Two electrons and a fixed charge of 1.5, lowest ³Pᵉ state: a lower bound from the local energy, built term by term

Electrons 1 and 2 move around a fixed nucleus of charge 1.5. Their distances from it are a and b, and from each other u, and ∇ acts on the coordinates of both. E is the lowest level with orbital angular momentum 1 and even parity. In atomic units
  H = −∇²/2 + V, with V = −3/(2a) − 3/(2b) + 1/u.
A large variational calculation gives E ≈ −0.354917 (computed), and the continuum for this symmetry starts at −0.28125 (the symmetry rules out s orbitals). The task is to prove a lower bound without a basis set.

Use Hylleraas's coordinates s = a + b, t = a − b and u. Let p = ab, and let c = (a² + b² − u²)/(2ab) be the cosine of the angle at the nucleus. So V = 1/u − 3s/(2p), and the configurations are |t| ≤ u ≤ s. The Cartesian coordinates x₁, y₁, x₂, y₂ are measured from the nucleus. The lowest state with angular momentum 0 about the z axis is unique and has no nodes beyond those that its symmetry forces, so it is χ times a function of s, t and u that is even in t, where χ = x₁y₂ − y₁x₂. As ∇²χ = 0, ∇²(χf) = χΔf, where Δf = ∇²f + 2∇χ·∇f/χ. Then
  |∇s|² = 2, |∇t|² = 2, |∇u|² = 2, ∇s·∇t = 0, ∇s·∇u = s(1 − c)/u, ∇t·∇u = t(1 + c)/u, Δs = 4s/p, Δt = −4t/p, Δu = 8/u.

The local energy of φ = χ exp(−S) is
  W = Hφ/φ = V + ΔS/2 − |∇S|²/2.
For any state ψ of this form, integration by parts gives ⟨ψ|H − W|ψ⟩ = ∫|∇ψ − ψ∇φ/φ|²/2 ≥ 0, so E ≥ inf W (Barta's inequality). Here S must be finite inside the region. It may have cusps, but no kink across a surface, which would add a delta function to W. W is concave in the coefficients of S, so optimizing them is a convex problem with one constraint for each configuration, and only a few constraints are active. Adding a multiple of f to S changes W at the rate Δf/2 − ∇S·∇f. It can raise the best bound by at most its coefficient times the sum of these rates, weighted by the active constraints' Lagrange multipliers. Limits are for ε → 0⁺. Where W diverges, the constraint is that its leading coefficient is not negative, and the rates are those of that coefficient. The rates use the printed coefficients. Multipliers and optimized values are only computed. The multipliers add up to 1, apart from those where W diverges, and negligible ones are left out. “Proved” means that W ≥ the bound, with its denominators cleared, was verified rigorously for all configurations by Bernstein subdivision. Proved bounds are rounded down, and the gaps and their percentages come from the bounds and E as printed.

Start with S = αs + βu, for which
  W = (4β + 1)/u − α² − β² − αβs(1 − c)/u + (4α − 3)s/(2p).
With β = 0 and α = 0.75, E ≥ −0.57 is proved, which leaves a gap of 0.22 to the computed E.
At the optimum, the active constraints are:
  (1) s = 2/ε, t = 1/ε, u = 1/ε (both far away, in line on the same side of the nucleus): W → −α² − β², multiplier 1
  (2) s = 5 + ε, t = 5, u = 5 (electron 2 at the nucleus, in line on the same side of the nucleus): εW → 4α − 3, multiplier 0.37

Each new term comes from a scan of simple ones, with constants sized from the variational wave function. Every candidate in turn is added, with all the coefficients roughly optimized, and one is picked by how much of the gap it closes, with a penalty for a long Δf. The other candidates shown are sampled afterwards, favouring those that gain, but leaving out any that beat it or nearly tie. Pairs of the candidates shown are tried too, though some may be skipped. A pair is kept only if it looks clearly better than those tried that include the term picked and have no tiny coefficient. The search also tries dropping a term that it added earlier, or changing any constant in it. These tries are reported only when they are adopted.

Round 1. About 90 candidates are tried for a term γf, including these:
  f = st²/(s² + t²), Δf = 4s(s⁴ − 16s²t² + 7t⁴)/((s² + t²)²(s² − t²)).
  f = t⁴/s³, Δf = 24t²/s³ + 24t⁴/s⁵ − 28t⁴/(s³p).
  f = t²/(10 + s)³, Δf = 4/(10 + s)³ − 8t²/(p(10 + s)³) − 12st²/(p(10 + s)⁴) + 24t²/(10 + s)⁵.
  f = ln(10 + a) + ln(10 + b), Δf = 4/(a(10 + a)) − 1/(10 + a)² + 4/(b(10 + b)) − 1/(10 + b)².
  f = t²/(30 + s)³, Δf = 4/(30 + s)³ − 8t²/(p(30 + s)³) − 12st²/(p(30 + s)⁴) + 24t²/(30 + s)⁵.
With all the coefficients optimized again:
  f | rates at (1), (2) | weighted sum | best γ | bound
  st²/(s² + t²) | 0.18, −2 | −0.56 | −0.17 | −0.484
  t⁴/s³ | 0.28, −28 | −10 | −0.011 | −0.511
  t²/(10 + s)³ | 0, −0.018 | −0.0067 | no gain (meaning under about 1% of what is left to gain)
  ln(10 + a) + ln(10 + b) | 0, 0.4 | 0.15 | 6.9 | −0.405
  t²/(30 + s)³ | 0, −0.0011 | −0.00041 | no gain
Keep ln(10 + a) + ln(10 + b), so that S = αs + βu + γ(ln(10 + a) + ln(10 + b)).
With γ = 7, β = −0.04 and α = 0.13, E ≥ −0.407 is proved, which leaves a gap of 0.052.
At the optimum, the active constraints are:
  (1) s = 6.8, t = 0, u = 6.8 (in line on opposite sides of the nucleus): multiplier 0.53
  (2) s = 13.3, t = 9.8, u = 9.8 (in line on the same side of the nucleus): multiplier 0.47
Constraint (1) lies on s = u, t = 0, where
  W = (8α + 4β − 5)/u + 8γ/(u(10 + 0.5u)) − γ/(10 + 0.5u)² − (α + β + γ/(10 + 0.5u))².

Round 2. About 90 candidates are tried for a term δf, including these:
  f = u²/(20 + u), Δf = 20/(20 + u) − 16u/(20 + u)² + 4u²/(20 + u)³.
  f = t²/u, Δf = −4t²(2 + c)/u³ + 4/u − 8t²/(up).
  f = ln(30 + t²), Δf = 4/(30 + t²) − 8t²/(p(30 + t²)) − 8t²/(30 + t²)².
  f = st²/(300 + s² + t²), Δf = 4s/(300 + s² + t²) − 4st²/(p(300 + s² + t²)) − 32st²/(300 + s² + t²)² − 8s³t²/(p(300 + s² + t²)²) + 8st⁴/(p(300 + s² + t²)²) + 16s³t²/(300 + s² + t²)³ + 16st⁴/(300 + s² + t²)³.
  f = ln(5 + t²), Δf = 4/(5 + t²) − 8t²/(p(5 + t²)) − 8t²/(5 + t²)².
With all the coefficients optimized again:
  f | rates at (1), (2) | weighted sum | best δ | bound
  u²/(20 + u) | −0.24, 0.45 | 0.084 | 0.20 | −0.396
  t²/u | 0.29, −2.0 | −0.79 | −0.058 | −0.377
  ln(30 + t²) | 0.0667, −0.105 | −0.014 | −0.19 | −0.404
  st²/(300 + s² + t²) | 0.039, −0.23 | −0.087 | −0.27 | −0.387
  ln(5 + t²) | 0.4, −0.14 | 0.15 | 0.0073 | −0.404
Keep t²/u, so that S = αs + βu + γ(ln(10 + a) + ln(10 + b)) + δt²/u.
With δ = −0.06, γ = 3, β = −0.09 and α = 0.44, E ≥ −0.379 is proved, which leaves a gap of 0.024.
At the optimum, the active constraints are:
  (1) s = 5.45, t = 0, u = 5.03 (135° apart as seen from the nucleus): multiplier 0.63
  (2) s = 23.3, t = 17, u = 17.6 (33° apart as seen from the nucleus): multiplier 0.37
Constraint (1) lies on t = 0, where
  W = −β²(s² − u²)/s² + 2(4α − 3)/s + (4β + 2δ + 1)/u + 8γ/(s(10 + 0.5s)) − γ/(10 + 0.5s)² − (α + βu/s + γ/(10 + 0.5s))².

Round 3. About 90 candidates are tried for a term ηf, including these:
  f = t⁴/(3 + s)³, Δf = 24t²/(3 + s)³ − 16t⁴/(p(3 + s)³) − 12st⁴/(p(3 + s)⁴) + 24t⁴/(3 + s)⁵.
  f = u²/(3 + s)³, Δf = 20/(3 + s)³ − 12s(1 − c)/(3 + s)⁴ − 12su²/(p(3 + s)⁴) + 24u²/(3 + s)⁵.
  f = ln(5 + u), Δf = 8/(u(5 + u)) − 2/(5 + u)².
  f = su²/(300 + s² + t²).
  f = u³/(30 + s)³, Δf = 36u/(30 + s)³ − 18su(1 − c)/(30 + s)⁴ − 12su³/(p(30 + s)⁴) + 24u³/(30 + s)⁵.
  f = st²/(s² + t²).
With all the coefficients optimized again:
  f | rates at (1), (2) | weighted sum | best η | bound
  t⁴/(3 + s)³ | 0, 0.39 | 0.14 | 0.012 | −0.3758
  u²/(3 + s)³ | −0.0093, 0.0022 | −0.0050 | −1.6 | −0.3737
  ln(5 + u) | −0.037, 0.019 | −0.016 | −0.95 | −0.3689
  su²/(300 + s² + t²) | 0.043, 0.36 | 0.16 | 0.090 | −0.3704
  u³/(30 + s)³ | −0.000093, 0.0047 | 0.0017 | 4.9 | −0.3724
  st²/(s² + t²) | 0.37, −0.044 | 0.22 | 0.023 | −0.3744
Keep ln(5 + u), so that S = αs + βu + γ(ln(10 + a) + ln(10 + b)) + δt²/u + η ln(5 + u).
With η = −0.9, δ = −0.05, γ = 3.8, β = −0.014 and α = 0.37, E ≥ −0.3692 is proved, which leaves a gap of 0.014.
At the optimum, the active constraints are:
  (1) s = 10.67, t = 5.94, u = 8.17 (79° apart as seen from the nucleus): multiplier 0.65
  (2) s = 5.37, t = 0.03, u = 4.16 (102° apart as seen from the nucleus): multiplier 0.28
  (3) s = 1/ε + 5.3, t = 1/ε, u = 1/ε + 5.3 (electron 1 far away, in line on opposite sides of the nucleus): multiplier 0.07
Constraint (3) lies on s = 1/ε + ℓ, t = 1/ε, u = 1/ε + ℓ for some ℓ, where
  W → (4α − 8δ − 3)/ℓ + 4γ/(ℓ(10 + 0.5ℓ)) − γ/(2(10 + 0.5ℓ)²) − (α + β − δ + 0.5γ/(10 + 0.5ℓ))² − (2δ − 0.5γ/(10 + 0.5ℓ))².

Round 4. About 80 candidates are tried for a term ζf, including these:
  f = st²/(300 + s² + t²).
  f = ln(20 + s + u), Δf = 8/(u(20 + s + u)) + 4s/(p(20 + s + u)) − 4/(20 + s + u)² − 2s(1 − c)/(u(20 + s + u)²).
  f = u³/(30 + s)², Δf = 36u/(30 + s)² − 12su(1 − c)/(30 + s)³ − 8su³/(p(30 + s)³) + 12u³/(30 + s)⁴.
  f = su²/(100 + s² + t²).
  f = t²/(s + u), Δf = 4(s²u − 4st² − 7t²u)/(u(s + u)(s² − t²)).
  f = st²/(s² + t²).
With all the coefficients optimized again:
  f | rates at (1), (2), (3) | weighted sum | best ζ | bound
  st²/(300 + s² + t²) | −0.063, 0.033, −0.13 | −0.041 | −0.15 | −0.3657
  ln(20 + s + u) | −0.0035, 0.012, 0 | 0.0011 | 0.52 | −0.3684
  u³/(30 + s)² | 0.033, 0.022, −2.6 | −0.15 | −0.0057 | −0.3684
  su²/(100 + s² + t²) | 0.10, 0.18, −0.99 | 0.046 | 0.044 | −0.3677
  t²/(s + u) | −0.081, 0.21, 0.11 | 0.014 | no gain
  st²/(s² + t²) | −0.18, 0.37, −0.13 | −0.023 | no gain
Keep st²/(300 + s² + t²), so that S = αs + βu + γ(ln(10 + a) + ln(10 + b)) + δt²/u + η ln(5 + u) + ζst²/(300 + s² + t²).
With ζ = −0.15, η = −0.8, δ = −0.04, γ = 2.81, β = −0.0202 and α = 0.4441, E ≥ −0.366 is proved, which leaves a gap of 0.011.
At the optimum, the active constraints are:
  (1) s = 10.53, t = 5.35, u = 7.07 (61° apart as seen from the nucleus): multiplier 0.57
  (2) s = 6.7, t = 0, u = 6.7 (in line on opposite sides of the nucleus): multiplier 0.41
  (3) s = 1/ε + 8, t = 1/ε, u = 1/ε + 8 (electron 1 far away, in line on opposite sides of the nucleus): multiplier 0.02
  (4) s = ε, t = 0, u = ε (both at the nucleus, in line on opposite sides of the nucleus): εW → 8α + 4β + 4γ/5 + 2δ + 4η/5 − 5, multiplier 0.012

Round 5. About 70 candidates are tried for a term κf, including these:
  f = t²/(3 + s), Δf = 4/(3 + s) − 8t²/(p(3 + s)) − 4st²/(p(3 + s)²) + 4t²/(3 + s)³.
  f = t²/s, Δf = 4/s + 4t²/s³ − 12t²/(sp).
  f = ln(20 + u²), Δf = 20/(20 + u²) − 8u²/(20 + u²)².
  f = u³/(3 + s)², Δf = 36u/(3 + s)² − 12su(1 − c)/(3 + s)³ − 8su³/(p(3 + s)³) + 12u³/(3 + s)⁴.
  f = t²/(s + u).
  f = ln(100 + a²) + ln(100 + b²), Δf = 10/(100 + a²) − 4a²/(100 + a²)² + 10/(100 + b²) − 4b²/(100 + b²)².
One more from the sample is left out, because its weighted sum of rates is unreliable.
With all the coefficients optimized again:
  f | rates at (1), (2), (3), (4) | weighted sum | best κ | bound
  t²/(3 + s) | 0.050, 0.21, 0.65, 0 | 0.13 | 0.056 | −0.3621
  t²/s | 0.094, 0.30, 0.65, 2 | 0.21 | 0.017 | −0.3630
  ln(20 + u²) | 0.059, −0.12, 0, 0 | −0.016 | −0.034 | −0.3653
  u³/(3 + s)² | 0.54, −0.77, −2.1, 0 | −0.050 | −0.0046 | −0.3656
  t²/(s + u) | −0.027, 0.15, 0.45, 1 | 0.067 | 0.063 | −0.3631
  ln(100 + a²) + ln(100 + b²) | −0.0086, 0.018, −0.016, 0 | 0.0022 | 1.8 | −0.3654
Keep t²/(3 + s), so that S = αs + βu + γ(ln(10 + a) + ln(10 + b)) + δt²/u + η ln(5 + u) + ζst²/(300 + s² + t²) + κt²/(3 + s).
With κ = 0.056, ζ = −0.3, η = −0.9, δ = −0.044, γ = 2.8, β = −0.014 and α = 0.453, E ≥ −0.3624 is proved, which leaves a gap of 0.0075.

In all, S = 0.453s − 0.014u + 2.8(ln(10 + a) + ln(10 + b)) − 0.044t²/u − 0.9 ln(5 + u) − 0.3st²/(300 + s² + t²) + 0.056t²/(3 + s)
gives E ≥ −0.3624. The gap is 3.5% of the first one, and 10% of the binding energy. Optimized, all the terms give −0.3621, and leaving out one that was added earlier would give:
  without ln(10 + a) + ln(10 + b): −0.423
  without t²/u: −0.384
  without ln(5 + u): −0.3685
  without st²/(300 + s² + t²): −0.3689